The 4dσ level of MgH¹²⁺ at R = 2 bohr

An electron in ℝ³ has H = −½Δ − 12/r_A − 1/r_B in atomic units, with A and B fixed 2 apart. In ξ = (r_A+r_B)/2 and η = (r_B−r_A)/2, 4dσ has axial angular momentum m = 0, one node in ξ and 2 nodes in η. We enclose the 4dσ eigenvalue E.

Bounds are rounded outwards (lower ones down, upper ones up). Gaps and percentages come from the printed numbers, unless stated otherwise.

At R = 0 the level is the 4d state of charge 13, at −169/32. 2sσ, 3pσ and 4dσ never cross, so at large R they end at −18 (n = 2 on A), −8 (n = 3 on A) and −9/2 (n = 4 on A), 4dσ with parabolic numbers n₁ = 1, n₂ = 2.

With E = −(1/2)p², 2r_Ar_B(H−E) splits into
X = −∂(ξ²−1)∂ + p²(ξ²−1) − 26ξ on ξ > 1 and Y = −∂(1−η²)∂ + p²(1−η²) − 22η on |η| < 1.
Let α be X's second eigenvalue, and β Y's third. Both grow with p, and they cancel at the p of 4dσ. So any p and λ with α ≥ λ ≥ −β prove E ≥ −(1/2)p², and the reverse inequalities prove the reverse.

For a lower bound take p = 3.2 and λ = −14.4, and put ν = 26/2p = 65/16 and x = 6.4(ξ−1). Expand in Laguerre functions, f = e^(−x/2) Σ cₖLₖ(x). X is the diagonal 12.8(k+1/2) − ν(ν−1) − 26, plus D†D with D = x d/dx + x/2 − 49/16. D†D is a sum of squares that link neighbouring k. Dropping the squares that reach k ≥ 3 can only lower X + 14.4. It leaves a diagonal tail ≥ 20.7 and this form, exact in the proof and rounded here:
−17.64c₀² − 4.841c₁² + 7.959c₂² + (3.063c₀ + c₁)² + (2.063c₁ + 2c₂)².
Gaussian elimination, here and below on the exact form, gives the pivots −8.26 (c₀), 1.55 (c₁), 0.964 (c₂). Each negative one counts an eigenvalue under λ, and with one negative pivot, α ≥ −14.4.

On series Σ (2l+1)uₗPₗ(η) of Legendre polynomials, Y − 14.4 has the form Σ [(2l+1)(l²+l−36.4)uₗ² + 22(l+1)(uₗ−uₗ₊₁)² + 10.24(l+1)(l+2)(uₗ−uₗ₊₂)²/(2l+3)]. Dropping the squares that reach l ≥ 8 leaves a tail ≥ 35.6 and this symmetric 8×8 band matrix:
l | diagonal | to l+1 | to l+2 | pivot
0 | −7.573 | −22 | −6.827 | −7.57
1 | −24.91 | −44 | −12.29 | 39.0
2 | −17.62 | −66 | −17.55 | −26.4
3 | 18.24 | −88 | −22.76 | 219
4 | 95.88 | −110 | −27.93 | 101
5 | 227.4 | −132 | −33.08 | 95.7
6 | 386.7 | −154 | – | 99.0
7 | 481.1 | – | – | 21.7
With 2 negative pivots, β ≥ 14.4 and E ≥ −(1/2)(3.2)² ≥ −5.12.

For an upper bound keep every square, but set the coefficients with k ≥ 3 or l ≥ 8 to zero, which can only raise α and β. At p = 3.16, λ = −14.5 and ν = 325/79, X + 14.5 gives
−17.99c₀² − 5.350c₁² + 7.290c₂² + (3.114c₀ + c₁)² + (2.114c₁ + 2c₂)² + (1.114c₂)²,
with pivots −8.29 (c₀), 1.29 (c₁), −1.35 (c₂), so α < −14.5. Y − 14.5 gives Σ [(2l+1)(l²+l−36.5)uₗ² + 22(l+1)(uₗ−uₗ₊₁)² + 9.9856(l+1)(l+2)(uₗ−uₗ₊₂)²/(2l+3)]:
l | diagonal | to l+1 | to l+2 | pivot
0 | −7.843 | −22 | −6.657 | −7.84
1 | −25.52 | −44 | −11.98 | 36.2
2 | −18.72 | −66 | −17.12 | −30.8
3 | 16.67 | −88 | −22.19 | 192
4 | 93.85 | −110 | −27.23 | 92.1
5 | 225.0 | −132 | −32.26 | 77.8
6 | 422.0 | −154 | – | 59.1
7 | 697.1 | – | – | −158
With 3 negative pivots, β < 14.5 and E < −4.99.

Keeping N Laguerre and L Legendre terms, and tuning p, gives these bounds on E. The spreads are the distances between the two bounds on α, and on β, at the true p.
N | L | α spread | β spread | lower | upper | gap/(−E) | time
0 | 0 | – | – | −26.2 | none | – | 7 ms
3 | 4 | 0.1 | 21 | −9.39 | −3.88 | 109% | 8 ms
3 | 6 | 0.1 | 3 | −5.57 | −4.83 | 15% | 10 ms
3 | 8 | 0.1 | 0.2 | −5.096 | −5.023 | 1.4% | 9 ms
4 | 10 | 1×10⁻⁵ | 0.002 | −5.03669 | −5.03629 | 0.0079% | 10 ms
4 | 12 | 1×10⁻⁵ | 5×10⁻⁶ | −5.0363270 | −5.0363237 | 6.6×10⁻⁵% | 9 ms
5 | 14 | 6×10⁻⁸ | 4×10⁻⁹ | −5.036324511 | −5.036324497 | 2.8×10⁻⁷% | 9 ms
The first row, with no squares, solves 6p + 13/p − 169/p² = 42. With long cuts but one whole group of squares omitted, the bound is −11.9 without 22(1−η) (136% too low), −7.80 without p²(1−η²) (55% too low) and −5.93 without D†D (18% too low).

Uncertified, the eigenfunctions of X and Y for 4dσ have ⟨ξ⟩ = 1.552, ⟨ξ²⟩ = 2.646, ⟨η⟩ = 0.238 and ⟨η²⟩ = 0.266. So ⟨1/r_A⟩ = (1.552 + 0.238)/(2.646 − 0.266) = 0.752, ⟨1/r_B⟩ = (1.552 − 0.238)/(2.646 − 0.266) = 0.552. Their unrounded values give ⟨−½Δ⟩ = 4.54 and, by the virial theorem, dE/dR = 0.25.

Going through the components of 4d, cuts that reach a gap of 0.01% before rounding give:
level | ξ, η nodes | p | N | L | E
4dσ | 1, 2 | 3.2 | 4 | 10 | [−5.0367, −5.0362]
4dπ | 1, 1 | 3.1 | 4 | 9 | [−4.9287, −4.9284]
4dδ | 1, 0 | 3.1 | 3 | 8 | [−4.8646, −4.8643]
This proves 4dσ < 4dπ < 4dδ.